Bounds from concavity in the Hubbard model on the two-leg ladder at n = 1

Spin-½ electrons move on an infinite one-dimensional lattice with sites A and B in each cell. Each cell's bonds, with the far end's cell offset in brackets, are of two types:
  α (legs): A–A(1), B–B(1)
  β (rungs): A–B
Each site has three bonds.

  H = −Σ_bonds t T_ij + Σ_sites (U/2) q_i²,

with T_ij = Σ_σ (c†_iσ c_jσ + h.c.) and q_i = n_i − 1. Here t = 1 and U = 6. There is n = 1 electron per site, and e is the ground-state energy per site. What do energy bounds at other values of U prove about w = ⟨∂H/∂U⟩ per site, in any ground state at U = 6?

Bounds on e and w are rounded outwards (lower ones down, upper ones up). Gaps come from the printed numbers.

Here w = 0.5⟨q_i²⟩, averaged over equivalent terms. The ground state at U = 6 is a trial state at any other U, so e(U) ≤ e(6) + (U − 6)w. A lower bound at a larger U therefore limits w from below, and one at a smaller U from above.

Lower bounds come from Anderson's argument. In a symmetry-averaged state equivalent terms have equal means, so one cell of H has the same mean as any cluster operator h with the same total coefficient for each type of term. That mean is at least the lowest level of h over all particle numbers. All sites are equivalent. The coefficients are optimized on the sites A0 A1 B1 A2, and then on A0 B0 A1 B1 A2 B2 A3 B3, there with T_ij and S_i·S_j allowed on further pairs (S_i the spin at i), in 4 s a point. Sites are named by position, so B1 is site B of cell 1. Upper bounds are from matrix-product states of bond dimension up to 56. The gap between the two is given relative to the energy that the upper bound gains over uncorrelated sites, filled at random so as to minimize just the on-site terms. These have energy 0.

At U = 6, with sites numbered from 1 as listed, the coefficients on four sites round to
  h = −2(T_12 + T_24)/2 − T_23 + 0.44(q_1² + q_4²)/2 + 5.34 q_2² + 0.22 q_3².
With 0, 1, 2, … electrons the lowest levels are about 6.00, 0.13, −1.25, −1.41, −1.562, −1.41, −1.25, 0.13, 6.00. The proved minimum gives e ≥ −1.5616/2 ≥ −0.781.

At U = 12, the coefficients on four sites round to
  h = −2(T_12 + T_24)/2 − T_23 + 1.17(q_1² + q_4²)/2 + 10.24 q_2² + 0.59 q_3².
The levels are about 12.00, 1.46, 0.13, −0.37, −0.828, −0.37, 0.13, 1.46, 12.00. The proved minimum gives e ≥ −0.8285/2 ≥ −0.415.

The table's other lower bounds, including all those on 8 sites, come from separate certificates that are not shown. Unless stated otherwise, what follows uses the better lower bound in each row.
U | lower bound, 4 sites | lower bound, 8 sites | upper bound | gap
0 | −1.733 | −1.514 | – | –
1.5 | −1.398 | −1.178 | – | –
3 | −1.138 | −0.914 | −0.829 | 10%
4.5 | −0.940 | −0.718 | – | –
6 | −0.781 | −0.581 | −0.533 | 9.0%
9 | −0.555 | −0.412 | – | –
12 | −0.415 | −0.316 | −0.299 | 5.7%
18 | −0.266 | −0.215 | – | –
24 | −0.193 | −0.162 | – | –

The chords from U = 6 are:
  to 0: w ≤ (−0.533 + 1.514)/6 ≤ 0.164
  to 1.5: w ≤ (−0.533 + 1.178)/4.5 ≤ 0.144
  to 3: w ≤ (−0.533 + 0.914)/3 ≤ 0.127
  to 4.5: w ≤ (−0.533 + 0.718)/1.5 ≤ 0.124
  to 9: w ≥ (−0.412 + 0.533)/3 ≥ 0.040
  to 12: w ≥ (−0.316 + 0.533)/6 ≥ 0.036
  to 18: w ≥ (−0.215 + 0.533)/12 ≥ 0.026
  to 24: w ≥ (−0.162 + 0.533)/18 ≥ 0.020
So 0.040 ≤ w ≤ 0.124, from U = 9 and 4.5. The trial state has 0.067 (uncertified). With four sites the range is 0.022 to 0.193.

At U = 3 the best chords go to 6 and 0: w ≥ (−0.581 + 0.829)/3 ≥ 0.082 and w ≤ (−0.829 + 1.514)/3 ≤ 0.229, against 0.140 in the trial state.
At U = 12 the best chords go to 18 and 9: w ≥ (−0.215 + 0.299)/6 ≥ 0.014 and w ≤ (−0.299 + 0.412)/3 ≤ 0.038, against 0.022 in the trial state.
Thus w falls by at least 0.044 from U = 3 to 12. Concavity also fills in the table: e(7.5) is at least the average of −0.581 and −0.412, so at least −0.497, and at most −0.533 + 1.5 × (0.124) ≤ −0.347.